Gap of an XYZ ferromagnet at its factorizing field on the stack of honeycomb layers

Spins ½ sit on the stack of honeycomb layers (each site has 3 in-plane bonds and 2 interlayer bonds). H sums a term h over the bonds: P + (3/2)Q on in-plane bonds and 2P + 3Q on interlayer bonds, where P projects on 3|↑↑⟩ − 4|↓↓⟩ and Q on the singlet. Bound the least nonzero level Δ in the limit of large tori.

All bounds are rounded outwards (lower ones down, upper ones up). The percentage width comes from the printed bounds.

In Pauli matrices, h = 5/8 − (123/200)XX′ − (27/200)YY′ − (1/8)ZZ′ − (7/100)(Z + Z′) on in-plane bonds and h = 5/4 − (123/100)XX′ − (27/100)YY′ − (1/4)ZZ′ − (7/50)(Z + Z′) on interlayer bonds. The two uniform products of |↑⟩ ± (√3/2)|↓⟩ have zero energy, and overlap by 1/7 per site.

Upper bounds. Call one ground state's spin 0 and the orthogonal spin 1. Then h on in-plane bonds gives 01 the energy 123/100 and 11 the energy 1/25, with amplitude −27/100 for 01 ↔ 10 and −2√3/25 for 01 ↔ 11; h on interlayer bonds gives 01 the energy 123/50 and 11 the energy 2/25, with amplitude −27/50 for 01 ↔ 10 and −4√3/25 for 01 ↔ 11. Waves of a few flips become orthogonal to both ground states on large tori. One flip spread evenly over all sites costs 3 × 24/25 + 2 × 48/25 = 168/25. The normalized uniform waves of one flip, two on in-plane bonds and two on interlayer bonds have the matrix [[168/25,−6√2/25,−8√3/25], [−6√2/25,74/5,0], [−8√3/25,0,619/50]], whose lowest level gives Δ ≤ 6.66. Bloch waves of all configurations within 1, 2 moves of one flip (7, 41 per cell, 0.03 s) give 6.66, 6.65, and 98.7% of the best one's weight is on single flips. Allowing up to 4 moves gains nothing in the first 3 digits.

Lower bounds come from H² ≥ γH. In H², products of disjoint bonds are ≥ 0, and adjacent ones obey {h,h′} ≥ −c(h + h′), with c set by the worse parity sector of three spins:
in-plane then in-plane, on ↓↑↑, ↑↓↑, ↑↑↓, ↓↓↓: h + h′ = [[111,−75,0,−48], [−75,150,−75,0], [0,−75,111,−48], [−48,0,−48,128]]/100, {h,h′} = [[5400,−8325,7929,−6672], [−8325,11250,−8325,7200], [7929,−8325,5400,−6672], [−6672,7200,−6672,8192]]/10000, c = 0.2278 ≤ 0.228
in-plane then interlayer, on ↓↑↑, ↑↓↑, ↑↑↓, ↓↓↓: h + h′ = [[147,−75,0,−96], [−75,225,−150,0], [0,−150,186,−48], [−96,0,−48,192]]/100, {h,h′} = [[5400,−8325,7929,−6672], [−8325,11250,−8325,7200], [7929,−8325,5400,−6672], [−6672,7200,−6672,8192]]/5000, c = 0.32404 ≤ 0.325
interlayer then interlayer, on ↓↑↑, ↑↓↑, ↑↑↓, ↓↓↓: h + h′ = [[111,−75,0,−48], [−75,150,−75,0], [0,−75,111,−48], [−48,0,−48,128]]/50, {h,h′} = [[5400,−8325,7929,−6672], [−8325,11250,−8325,7200], [7929,−8325,5400,−6672], [−6672,7200,−6672,8192]]/2500, c = 0.4557 ≤ 0.456
Also h ≤ h² ≤ (3/2)h on in-plane bonds and 2h ≤ h² ≤ 3h on interlayer bonds. So the weakest bonds, the in-plane ones, are left with γ = 1 − 4 × 0.228 − 4 × 0.325 ≈ −1.2, which proves nothing.

Knabe's argument squares the star of bonds at each site, which counts each adjacent pair once and each h² twice. The star of 5 has gap ≥ 1.192. Then the weakest bonds, the interlayer ones, are left with γ = 1.192 + 1.192 − 3 ≈ −0.62, which proves nothing.
The squares of bonds have gap ≥ 2.162 (a root of 1250x⁴ − 22500x³ + 140233x² − 360627x + 324270). Square each instead, correct the count of h², and pay c for the adjacent pairs left over. Then the weakest bonds, the interlayer ones, are left with γ = 3 × 2.162 − 6 − 2 × 0.456 ≈ −0.43, which proves nothing.

A semidefinite program instead splits H² − γH, sharing out its nearby products and each P and Q among clusters so that every cluster's operator is ≥ 0:
clusters added | shapes so far | unknown weights | Δ ≥ | seconds
three connected sites | 3 | 8 | fails (≈ −0.62) | 0.03
a site with its neighbours and all their mutual bonds | 4 | 15 | 1.11 | 0.09
loops of 4 and 6 sites | 6 | 27 | 4.08 | 0.1
all connected sets of 4 | 16 | 90 | 4.24 | 0.3
all connected sets of 5 | 46 | 449 | 4.91 | 2
two loops with a common bond, up to 7 sites | 48 | 477 | 6.37 | 1
Without the products of disjoint bonds, the last row would give 1.13.

So 6.37 ≤ Δ ≤ 6.65, a width of 4.2% of the upper bound.